Bounds on ground-state correlations in the t–J model on the dimerized zigzag ladder at n = 3/4

Spin-½ electrons move on an infinite one-dimensional lattice with sites A and B in each cell, and the operators c are projected so that no site is doubly occupied. Each cell's bonds, with the far end's cell offset in brackets, are of three types:
  α (strong): A–B, with t = −1, J = 0.5
  β (weak): B–A(1), with t = −0.8, J = 0.32
  γ (second neighbours): A–A(1), B–B(1), with t = −0.25, J = 0.03
Each site has four bonds.

  H = Σ_bonds [−t T_ij + J(S_i·S_j − (1/4) n_i n_j)],

with T_ij = Σ_σ (c†_iσ c_jσ + h.c.), n_i = n_i↑ + n_i↓ and S_i the spin at i. There are n = 3/4 electrons per site, or 3/2 per cell, and e is the ground-state energy per site. What can be proved about ⟨S(A0)·S(A1)⟩ and ⟨T(B0,A1)⟩ and about other local means, in any ground state averaged over the translations and point symmetries of H? Sites are named by position, so B1 is site B of cell 1.

Bounds and proved ranges are rounded outwards (lower ends down, upper ends up), and a tiny safety margin can shift even round values. Percentages and ratios come from the printed numbers.

Averaging also over spin rotations changes none of the means bounded here. The state's expectation values (moments) have the given density, and obey four more kinds of constraint. Minimizing and maximizing a mean over all symmetric moments that do so is a semidefinite program, whose dual certifies the range.

Positivity: ⟨O†O⟩ ≥ 0 for every O on one bond, and for all linear combinations of the following. Operators are taken from windows: those of radius 0 to 3, counted in bonds, around the sites A0 B0 A1 B1 hold 4, 8, 12 and 16 sites. The largest supplies c_i. That of radius 0 supplies S_i; n_i; c†_i c_j; c_i c_j; ñ_i c_j; S_i c_j; S_i S_j; c†_i c_j c_k; S_i c_l. Here a pair i, j is a bond; a triple i, j, k is any three connected sites; l is two bonds from i; ñ_i = n_i − 2/3. Adjoints and all spin components are included. Positivity is also imposed for all O on the sites A0 B0 A1 B1. These involve 323 moments and give e ≥ −0.5677.

Energy: a ground state lies below every trial state. Uncorrelated sites, filled at random, have energy −99/1600. A Fermi sea with one fixed spin direction on each site (a net spin of 0.38 per site) gives e ≤ −0.4853. Matrix-product states of bond dimension 16 and 40 give e ≤ −0.5291 and −0.5292. So the moments' energy is held below −0.5292.

Stationarity: ⟨[H, O]⟩ = 0 for every number-conserving O. A search among O of low degree gave three independent equations with no new moments, raising the bound to −0.5676. An example follows. We write S_ij = ½ c†_i σ c_j + h.c. (σ being the Pauli matrices).
O = Σ_σ c†_iσ c_jσ − h.c., with i = A2, j = A1, gives after merging equivalent terms
  0.8⟨T(A1,B1)⟩ + ⟨T(A1,B2)⟩ − ⟨T(B1,A2)⟩ − 0.8⟨T(B0,A2)⟩ + 0.5⟨n(A1) T(B1,A2)⟩ + 0.045⟨n(B1) T(A1,A2)⟩ − 0.4⟨n(A2) T(A1,B1)⟩ − 2⟨S(A1)·S(B1,A2)⟩ − 0.18⟨S(B1)·S(A1,A2)⟩ + 1.6⟨S(A2)·S(A1,B1)⟩ − 0.5⟨n(A2) T(A1,B2)⟩ − 0.125⟨n(B2) T(A1,A2)⟩ + 2⟨S(A2)·S(A1,B2)⟩ + 0.5⟨S(B2)·S(A1,A2)⟩ + 0.0075⟨n(A0) T(A1,A2)⟩ − 0.0075⟨n(A2) T(A0,A1)⟩ − 0.03⟨S(A0)·S(A1,A2)⟩ + 0.03⟨S(A2)·S(A0,A1)⟩ + 0.08⟨n(B0) T(A1,A2)⟩ + 0.4⟨n(A1) T(B0,A2)⟩ − 0.32⟨S(B0)·S(A1,A2)⟩ − 1.6⟨S(A1)·S(B0,A2)⟩ = 0.
Without stationarity, the moments found at the lowest and highest ⟨S(A0)·S(A1)⟩ make it −0.03 and 0.03.

Stability: the state is a ground state of H − μN for some chemical potential μ, so ⟨O†[H − μN, O]⟩ ≥ 0. This is imposed for linear combinations of one-site operators from the window of radius 0. Since μ is unknown, they have to conserve N. For Hermitian O it is the sum rule ⟨[O, [H, O]]⟩ ≥ 0:
  O = n(A1) gives −⟨T(A1,B1)⟩ − 0.5⟨T(A1,A2)⟩ − 0.8⟨T(B0,A1)⟩ ≥ 0;
  O = Sᶻ(A1) gives −0.25⟨T(A1,B1)⟩ − (1/3)⟨S(A1)·S(B1)⟩ − 0.125⟨T(A1,A2)⟩ − 0.04⟨S(A1)·S(A2)⟩ − 0.2⟨T(B0,A1)⟩ − (16/75)⟨S(B0)·S(A1)⟩ ≥ 0.

The table has the proved ranges as constraints are added, and then as some are weakened again.
constraints | ⟨S(A0)·S(A1)⟩ | ⟨T(B0,A1)⟩ | seconds
single bonds and energy | −0.563 to 0.188 | −0.501 to 0.221 | <0.1
positivity and energy | −0.264 to 0.141 | −0.501 to −0.235 | 1
+ stationarity | −0.263 to 0.141 | −0.501 to −0.247 | 1
+ stability | −0.263 to 0.141 | −0.501 to −0.247 | 1
all four, with the mean-field ceiling −0.4853 | −0.334 to 0.158 | −0.501 to −0.086 | 2
no energy ceiling | −0.563 to 0.188 | −0.501 to 0.267 | 1
no energy ceiling and no stability | −0.563 to 0.188 | −0.501 to 0.501 | 1
For ⟨S(A0)·S(A1)⟩, stationarity narrows the range hardly at all. With no ceiling it is 1.9 times as wide. For ⟨T(B0,A1)⟩, stationarity narrows the range by 4.5%. With no ceiling it is 3.0 times as wide, and there stability cuts 23% of the range.

With all constraints, the proved ranges are these, beside uncertified values.
mean | bonds apart | proved range | best trial state | mean field
⟨T(B0,A1)⟩ | 1 | −0.501 to −0.247 | −0.429 | −0.437
⟨T(A0,A1)⟩ | 1 | −0.424 to 0.214 | −0.059 | −0.318
⟨T(A0,B0)⟩ | 1 | −0.501 to −0.281 | −0.434 | −0.462
⟨T(A0,B1)⟩ | 2 | −0.334 to 0.482 | 0.089 | −0.171
⟨S(A0)·S(A1)⟩ | 1 | −0.263 to 0.141 | −0.035 | 0.134
⟨S(A0)·S(B0)⟩ | 1 | −0.344 to 0.120 | −0.252 | 0.127
⟨S(B0)·S(A1)⟩ | 1 | −0.278 to 0.133 | −0.038 | 0.129
⟨S(A0)·S(B1)⟩ | 2 | −0.453 to 0.155 | −0.012 | 0.139
⟨n(A0) n(A1)⟩ | 1 | 0.499 to 0.593 | 0.527 | 0.537
⟨n(B0) n(A1)⟩ | 1 | 0.499 to 0.561 | 0.504 | 0.515
⟨n(A0) n(B0)⟩ | 1 | 0.499 to 0.553 | 0.508 | 0.509
⟨n(A0) n(B1)⟩ | 2 | 0.499 to 0.659 | 0.549 | 0.555

The sign of the spin correlation is left open for ⟨S(A0)·S(A1)⟩, ⟨S(A0)·S(B0)⟩, ⟨S(B0)·S(A1)⟩ and ⟨S(A0)·S(B1)⟩. The ranges exclude the mean-field value of ⟨S(A0)·S(B0)⟩. The energy itself is known to 8.2% of the 0.4673 gained over the uncorrelated sites: −0.5676 ≤ e ≤ −0.5292.